Local energies for a lattice exciton on a strip of three triangles

The bonds ⟨ij⟩ are 1–2, 1–3, 2–3, 2–4, 3–4, 3–5, 4–5. An electron hops with amplitude −t and a hole with −t′. They have energy U on the same site and V on bonded sites. Enclose the lowest eigenvalue E₀ for
  (a) t = 1; t′ = 3 on 1–3, 2–4, 3–5 and 4 elsewhere; U = −12; V = −1
  (b) t = 1 on 1–2, 2–4, 4–5 and 2 elsewhere; t′ = 3 on 1–3, 3–5, 2 on 2–3, 3–4 and 1 elsewhere; U = −8; V = 0

Bounds are rounded outwards (lower ones down, upper ones up). Percentages come from the rounded numbers as printed.

(a) Let ψ depend on the particles' sites, in the order named. No off-diagonal element is positive, so by Perron–Frobenius some ground state is nonnegative and has every symmetry. Up to the site permutation (1 5)(2 4), the amplitudes (with their weights) are ψ₁ on [1,1] (2), ψ₂ on [1,2] (2), ψ₃ on [1,3] (2), ψ₄ on [1,4] (2), ψ₅ on [1,5] (2), ψ₆ on [2,1] (2), ψ₇ on [2,2] (2), ψ₈ on [2,3] (2), ψ₉ on [2,4] (2), ψ₁₀ on [2,5] (2), ψ₁₁ on [3,1] (2), ψ₁₂ on [3,2] (2), ψ₁₃ on [3,3] (1). The weight w counts the configurations that share an amplitude. H is symmetric for the squared norm Σ wψ², and ⟨H⟩ = Σ wψ(Hψ)/Σ wψ². On the amplitudes, H acts as
  (Hψ)₁ = −12ψ₁ − 4ψ₂ − 3ψ₃ − ψ₆ − ψ₁₁
  (Hψ)₂ = −4ψ₁ − ψ₂ − 4ψ₃ − 3ψ₄ − ψ₇ − ψ₁₂
  (Hψ)₃ = −3ψ₁ − 4ψ₂ − ψ₃ − 4ψ₄ − 3ψ₅ − ψ₈ − ψ₁₃
  (Hψ)₄ = −3ψ₂ − 4ψ₃ − 4ψ₅ − ψ₉ − ψ₁₂
  (Hψ)₅ = −3ψ₃ − 4ψ₄ − ψ₁₀ − ψ₁₁
  (Hψ)₆ = −ψ₁ − ψ₆ − 4ψ₇ − 3ψ₈ − ψ₁₀ − ψ₁₁
  (Hψ)₇ = −ψ₂ − 4ψ₆ − 12ψ₇ − 4ψ₈ − 4ψ₉ − ψ₁₂
  (Hψ)₈ = −ψ₃ − 3ψ₆ − 4ψ₇ − 2ψ₈ − 4ψ₉ − 3ψ₁₀ − ψ₁₃
  (Hψ)₉ = −ψ₄ − 4ψ₇ − 4ψ₈ − ψ₉ − 4ψ₁₀ − ψ₁₂
  (Hψ)₁₀ = −ψ₅ − ψ₆ − 3ψ₈ − 4ψ₉ − ψ₁₁
  (Hψ)₁₁ = −ψ₁ − ψ₅ − ψ₆ − ψ₁₀ − ψ₁₁ − 4ψ₁₂ − 3ψ₁₃
  (Hψ)₁₂ = −ψ₂ − ψ₄ − ψ₇ − ψ₉ − 4ψ₁₁ − 4ψ₁₂ − 4ψ₁₃
  (Hψ)₁₃ = −2ψ₃ − 2ψ₈ − 6ψ₁₁ − 8ψ₁₂ − 12ψ₁₃
The row sums are −21, −14, −17, −13, −9, −11, −26, −18, −15, −10, −12, −16, −30, so E₀ ≥ −30 (Gershgorin).

For any positive ψ, the lowest level is a weighted average of the entry-by-entry ratios Hψ/ψ, as the overlap of ψ with that nonnegative ground state shows. So the least ratio is a lower bound (Barta), while ⟨H⟩ is an upper bound. ψ = (3, 2, 2, 2, 1, 2, 5, 3, 3, 2, 2, 3, 6) gives Hψ = (−54, −36, −39, −24, −18, −38, −97, −58, −48, −26, −40, −56, −118), with ratios of about −18, −18, −19.5, −12, −18, −19, −19.4, −19.33, −16, −13, −20, −18.67, −19.67. The least gives E₀ ≥ −20, and ⟨H⟩ = (−324 − 144 − 156 − 96 − 36 − 152 − 970 − 348 − 288 − 104 − 160 − 336 − 708)/(18 + 8 + 8 + 8 + 2 + 8 + 50 + 18 + 18 + 8 + 8 + 18 + 36) = −147/8 = −18.375.

ψ = (6, 4, 5, 3, 2, 4, 10, 6, 5, 3, 5, 7, 15) gives Hψ = (−112, −74, −78, −52, −35, −76, −191, −113, −91, −49, −93, −130, −288), with ratios of about −18.67, −18.5, −15.6, −17.33, −17.5, −19, −19.1, −18.83, −18.2, −16.33, −18.6, −18.57, −19.2. The least gives E₀ ≥ −96/5 = −19.2, and ⟨H⟩ = (−1344 − 592 − 780 − 312 − 140 − 608 − 3820 − 1356 − 910 − 294 − 930 − 1820 − 4320)/(72 + 32 + 50 + 18 + 8 + 32 + 200 + 72 + 50 + 18 + 50 + 98 + 225) ≤ −18.6227.

Hence −19.2 ≤ E₀ ≤ −18.6227, a gap of 8.7% of the trial energy's depth below the best unsymmetrized configuration (at −12). Numerically (uncertified) E₀ ≈ −18.7005, so the lower bound has 87% of the slack.

(b) Now
  (Hψ)₁ = −8ψ₁ − ψ₂ − 3ψ₃ − ψ₆ − 2ψ₁₁
  (Hψ)₂ = −ψ₁ − 2ψ₃ − ψ₄ − ψ₇ − 2ψ₁₂
  (Hψ)₃ = −3ψ₁ − 2ψ₂ − 2ψ₄ − 3ψ₅ − ψ₈ − 2ψ₁₃
  (Hψ)₄ = −ψ₂ − 2ψ₃ − ψ₅ − ψ₉ − 2ψ₁₂
  (Hψ)₅ = −3ψ₃ − ψ₄ − ψ₁₀ − 2ψ₁₁
  (Hψ)₆ = −ψ₁ − ψ₇ − 3ψ₈ − ψ₁₀ − 2ψ₁₁
  (Hψ)₇ = −ψ₂ − ψ₆ − 8ψ₇ − 2ψ₈ − 2ψ₉ − 2ψ₁₂
  (Hψ)₈ = −ψ₃ − 3ψ₆ − 2ψ₇ − ψ₈ − 2ψ₉ − 3ψ₁₀ − 2ψ₁₃
  (Hψ)₉ = −ψ₄ − 2ψ₇ − 2ψ₈ − ψ₁₀ − 2ψ₁₂
  (Hψ)₁₀ = −ψ₅ − ψ₆ − 3ψ₈ − ψ₉ − 2ψ₁₁
  (Hψ)₁₁ = −2ψ₁ − 2ψ₅ − 2ψ₆ − 2ψ₁₀ − ψ₁₂ − 3ψ₁₃
  (Hψ)₁₂ = −2ψ₂ − 2ψ₄ − 2ψ₇ − 2ψ₉ − ψ₁₁ − ψ₁₂ − 2ψ₁₃
  (Hψ)₁₃ = −4ψ₃ − 4ψ₈ − 6ψ₁₁ − 4ψ₁₂ − 8ψ₁₃
The row sums are −15, −7, −13, −7, −7, −8, −16, −14, −8, −8, −12, −12, −26, so E₀ ≥ −26.

ψ = (2, 1, 2, 1, 1, 1, 2, 2, 1, 1, 2, 2, 6) gives Hψ = (−28, −13, −27, −11, −12, −15, −28, −28, −14, −13, −30, −26, −84), with ratios −14, −13, −13.5, −11, −12, −15, −14, −14, −14, −13, −15, −13, −14. The least gives E₀ ≥ −15, and ⟨H⟩ = (−112 − 26 − 108 − 22 − 24 − 30 − 112 − 112 − 28 − 26 − 120 − 104 − 504)/(8 + 2 + 8 + 2 + 2 + 2 + 8 + 8 + 2 + 2 + 8 + 8 + 36) = −83/6 ≤ −13.8333.

ψ = (7, 3, 7, 3, 3, 4, 7, 7, 4, 4, 7, 6, 19) gives Hψ = (−98, −43, −87, −36, −42, −53, −97, −98, −47, −46, −99, −85, −274), with ratios of about −14, −14.33, −12.43, −12, −14, −13.25, −13.86, −14, −11.75, −11.5, −14.14, −14.17, −14.42. The least gives E₀ ≥ −274/19 ≥ −14.4211, and ⟨H⟩ = (−1372 − 258 − 1218 − 216 − 252 − 424 − 1358 − 1372 − 376 − 368 − 1386 − 1020 − 5206)/(98 + 18 + 98 + 18 + 18 + 32 + 98 + 98 + 32 + 32 + 98 + 72 + 361) ≤ −13.8173.

Hence −14.4211 ≤ E₀ ≤ −13.8333, a gap of 10% of the trial energy's depth below the best unsymmetrized configuration (at −8). Numerically E₀ ≈ −13.8787, so the lower bound has 92% of the slack.